The scattering length of the potential e^(−r³) in the s wave, bounded by its Born series

In the continuum in three dimensions, H = −∇² + g v(r) (ħ = 1, mass ½), with v(r) = e^(−r³). At zero energy and ℓ = 0 the radial function R approaches 1 − a/r. How tightly do N Born terms confine a at g = −1.7 and g = 8, and what changes with ℓ = 1?

Bounds are rounded outwards (lower ones down, upper ones up), as is the limit on the eigenvalues x, but coefficients in formulas go to the nearest. Percentages, except shares of μ, come from the printed numbers.

In the Born series a = m₀g − m₁g² + m₂g³ − …, each order inserts v and the zero-energy Green function 1/max(r, s) once more. Piecewise Taylor polynomials enclose these nested integrals in 0.2 s:

m₀ = ∫ r² v dr = 1/3 ≈ 0.3333333
m₁ ≈ 0.1113505, m₂ ≈ 0.03843993, m₃ ≈ 0.01331680, m₄ ≈ 0.004615397, m₅ ≈ 0.001599718

These are moments of a positive measure μ on the eigenvalues x of the Birman–Schwinger kernel K = √v (−∇²)⁻¹ √v, and a = ∫ g dμ/(1 + gx). Here Tr K ≈ 0.45137, which exceeds each x, so 0 < x < 1/2.2. For g > −2.2, Jensen's inequality for dμ shows that 0.333333g/(1 + 0.334051g) is below a for repulsion and above it for attraction. For x dμ it gives a ≤ 0.333333g − 0.111350g²/(1 + 0.345216g). For (1 − 2.2x)dμ, whose mean is (m₁ − 2.2m₂)/(m₀ − 2.2m₁) ≈ 0.303100, it gives a ≥ 0.265209g/(1 + 0.303100g) + 0.0681245g/(1 + 5g/11). With m₀m₂ − m₁² ≈ 0.00041438, m₀m₃ − m₁m₂ ≈ 0.00015863 and m₁m₃ − m₂² ≈ 5.2036×10⁻⁶, the two-point Gauss rule sharpens the first formula to (0.333333g + 0.0162519g²)/(1 + 0.382807g + 0.0125574g²). Decimals are shown rounded, while these formulas, the Born sums and the bounds use unrounded ones. The tables use such rules for N moments, fixing nodes at the ends of the range as needed (Radau, Lobatto), and gaps are relative to a as found by direct integration.

At g = −1.7 the sector has no bound state, since 1.7 < 2.2:
N | Born sum | lower | upper | gap
1 | −0.5667 | −2.50 | −0.56 | 144%
2 | −0.8885 | −1.99 | −1.311 | 50%
3 | −1.077 | −1.440 | −1.3455 | 7.0%
4 | −1.189 | −1.3556 | −1.348049 | 0.56%
5 | −1.254 | −1.34820 | −1.34808232 | 0.0087%
Direct integration (uncertified) gives −1.34808309, so the four-term sum misses by 12% and the Gauss rule by 0.0025%.

At g = 8 the series diverges, its radius being below m₀/m₁ ≈ 2.994:
N | Born sum | lower | upper | gap
1 | 2.667 | 0.575 | 2.67 | 275%
2 | −4.460 | 0.726 | 1.130 | 53%
3 | 15.22 | 0.737 | 0.773 | 4.7%
4 | −39.32 | 0.76175 | 0.7693 | 0.99%
5 | 111.9 | 0.76185 | 0.762201 | 0.046%
6 | −307.4 | 0.7621588 | 0.762191 | 0.0042%
Direct integration (uncertified) gives 0.7621601, so the upper bound has 95% of the slack at N = 4.

With ℓ = 1, R approaches r − a/r²:
m₀ = ∫ r⁴ v dr/3 ≈ 0.1003050
m₁ ≈ 0.006341547, m₂ ≈ 0.0004796829, m₃ ≈ 0.00003771296
Now Tr K ≈ 0.15046 and Tr K² ≈ 0.0072257, so 0 < x < 1/11.7. For g > −11.7, 0.0387831g/(1 + 0.0279313g) + 0.0615219g/(1 + 10g/117) ≤ a ≤ 0.100305g − 0.00634155g²/(1 + 0.0756413g). At g = −1.7 that is −0.191586 ≤ a ≤ −0.191550, around the integrated −0.19156649, a gap of 0.019% instead of 7.0%. The Gauss rule (0.100305g + 0.00306585g²)/(1 + 0.0937879g + 0.00114728g²) gives a ≤ −0.19156630. Numerically, the largest x is 1/12.53 instead of 1/2.885, and its share of μ 74% instead of 96%.